Solvable potentials from below for a cosh-type well in four-dimensional hyperbolic space

(a) A particle in four-dimensional hyperbolic space of curvature −1 has H = −∇² + V with V = 4 cosh²r − 4 sech⁴r (ħ²/2m = 1), where r is the distance from a fixed point. E₀ < E₁ < … are its levels among radial states. Bound the first levels from below, each by its own solvable potential, and enclose the spacing E₁ − E₀.
(b) As in (a), with V = 4 cosh²r − 16 sech⁴r.

Bounds are rounded outwards (lower ones down, upper ones up). Percentages and bounds on E₁ − E₀ come from the rounded numbers as printed.

(a) Here ∇²ψ = ψ″ + 3ψ′ coth r, with weight sinh³r. Put y = sech²r ∈ (0, 1], so that y′ = −2y tanh r, tanh²r = 1 − y and V = 4/y − 4y².

By the min–max principle, V ≥ V₀ + C everywhere puts each level at least C above the matching level of V₀. The best V₀ can differ for each n.

Level n = 0. The Pöschl–Teller potential V₀ = −20y has levels eₙ = 9/4 − (5/2 − 2n)² for n < 5/4, and a continuum from 9/4. Since
  y(V − V₀ − 17) = 4 − 17y + 20y² − 4y³ = (y − 1/2)²(16 − 4y) ≥ 0
min–max gives E₀ ≥ −4 + 17 = 13.

Level n = 1. The Pöschl–Teller potential V₀ = −42y has levels eₙ = 9/4 − (9/2 − 2n)² for n < 9/4, and a continuum from 9/4. Since
  y(V − V₀ − 76/3) = 4 − 76y/3 + 42y² − 4y³ = (y − 1/3)²(100/3 − 4y) + 6(y − 2/9)² ≥ 0
min–max gives E₁ ≥ −4 + 76/3 = 64/3.

Level n = 2. The Pöschl–Teller potential V₀ = −72y has levels eₙ = 9/4 − (13/2 − 2n)² for n < 13/4, and a continuum from 9/4. Since
  y(V − V₀ − 67/2) = 4 − 67y/2 + 72y² − 4y³ = (y − 1/4)²(231/4 − 4y) + (49/4)(y − 5/28)² ≥ 0
min–max gives E₂ ≥ −4 + 67/2 = 59/2.

Upper bounds. The eigenvalues of H on any two-dimensional subspace, its Ritz values, lie above E₀ and E₁ in turn. Take φ = (sech r)^(9/2) and the orthogonal χ = (y − 3/5)φ. Matrix elements are taken as (g, Hh) = ∫(g′h′ + Vgh). Averaging over the normalized φ², ⟨yⁿ⁺¹⟩/⟨yⁿ⟩ = (n + 3)/(n + 5), so ⟨1/y⟩ = 2, ⟨y⟩ = 3/5, ⟨y²⟩ = 2/5, ⟨y³⟩ = 2/7 and ⟨y⁴⟩ = 3/14. Then
  (φ, Hφ) = ⟨4/y + 81/4 − 81y/4 − 4y²⟩ = 8 + 81/4 − 243/20 − 8/5 = 29/2
  (φ, Hχ) = ⟨−12/(5y) − 163/20 + 207y/5 − 537y²/20 − 4y³⟩ = −24/5 − 163/20 + 621/25 − 537/50 − 8/7 = 1/140
  (χ, Hχ) = ⟨36/(25y) + 249/100 − 3839y/100 + 7591y²/100 − 749y³/20 − 4y⁴⟩ = 72/25 + 249/100 − 11517/500 + 7591/250 − 107/10 − 6/7 = 8/7
  ‖χ‖² = ⟨9/25 − 6y/5 + y²⟩ = 9/25 − 18/25 + 2/5 = 1/25
The Ritz values solve (E − 29/2)(E − 200/7) = 1/784, so E₀ ≤ 603/28 − √((197/28)² + 1/784) < 14.5 and E₁ ≤ 603/28 + √((197/28)² + 1/784) < 28.6.

So 13.0 ≤ E₀ ≤ 14.5 and 21.3 ≤ E₁ ≤ 28.6, which gives 6.8 ≤ E₁ − E₀ ≤ 15.6. Numerically (not certified) the levels are 14.21, 26.86 and 41.49, so the lower bounds 13.0, 21.3 and 29.5 miss by 9.6%, 44% and 95% of the first spacing.

(b) Put y = sech²r ∈ (0, 1], so that y′ = −2y tanh r, tanh²r = 1 − y and V = 4/y − 16y².

Level n = 0. The Pöschl–Teller potential V₀ = −1147y/36 has levels eₙ = 9/4 − (11/3 − 2n)² for n < 11/6, and a continuum from 9/4. Since
  y(V − V₀ − 715/36) = 4 − 715y/36 + 1147y²/36 − 16y³ = (1 − y)[16(y − 1/2)² + 5y/36] ≥ 0
min–max gives E₀ ≥ −403/36 + 715/36 = 26/3.

Level n = 1. The Pöschl–Teller potential V₀ = −42y has levels eₙ = 9/4 − (9/2 − 2n)² for n < 9/4, and a continuum from 9/4. Since
  y(V − V₀ − 24) = 4 − 24y + 42y² − 16y³ = (y − 1/3)²(76/3 − 16y) + 6(y − 4/9)² ≥ 0
min–max gives E₁ ≥ −4 + 24 = 20.

Level n = 2. The Pöschl–Teller potential V₀ = −72y has levels eₙ = 9/4 − (13/2 − 2n)² for n < 13/4, and a continuum from 9/4. Since
  y(V − V₀ − 33) = 4 − 33y + 72y² − 16y³ = (y − 1/4)²(64 − 16y) ≥ 0
min–max gives E₂ ≥ −4 + 33 = 29.

Upper bounds. Take φ = sech⁵r and the orthogonal χ = (y − 7/11)φ. Averaging over the normalized φ², ⟨yⁿ⁺¹⟩/⟨yⁿ⟩ = (2n + 7)/(2n + 11), so ⟨1/y⟩ = 9/5, ⟨y⟩ = 7/11, ⟨y²⟩ = 63/143, ⟨y³⟩ = 21/65 and ⟨y⁴⟩ = 21/85. Then
  (φ, Hφ) = ⟨4/y + 25 − 25y − 16y²⟩ = 36/5 + 25 − 175/11 − 1008/143 = 6608/715
  (φ, Hχ) = ⟨−28/(11y) − 131/11 + 560y/11 − 273y²/11 − 16y³⟩ = −252/55 − 131/11 + 3920/121 − 1323/121 − 336/65 = −1552/7865
  (χ, Hχ) = ⟨196/(121y) + 609/121 − 6131y/121 + 10535y²/121 − 315y³/11 − 16y⁴⟩ = 1764/605 + 609/121 − 42917/1331 + 663705/17303 − 1323/143 − 336/85 = 1261456/1470755
  ‖χ‖² = ⟨49/121 − 14y/11 + y²⟩ = 49/121 − 98/121 + 63/143 = 56/1573
The Ritz values solve (E − 6608/715)(E − 22526/935) = 301088/275275, so E₀ ≤ 18417/1105 − √((90251/12155)² + 301088/275275) < 9.17 and E₁ ≤ 18417/1105 + √((90251/12155)² + 301088/275275) < 24.17.

So 8.66 ≤ E₀ ≤ 9.17 and 20.00 ≤ E₁ ≤ 24.17, which gives 10.83 ≤ E₁ − E₀ ≤ 15.51. Numerically (not certified) the levels are 9.087, 23.280 and 38.333, so the lower bounds 8.66, 20.00 and 29.00 miss by 3.0%, 23% and 66% of the first spacing.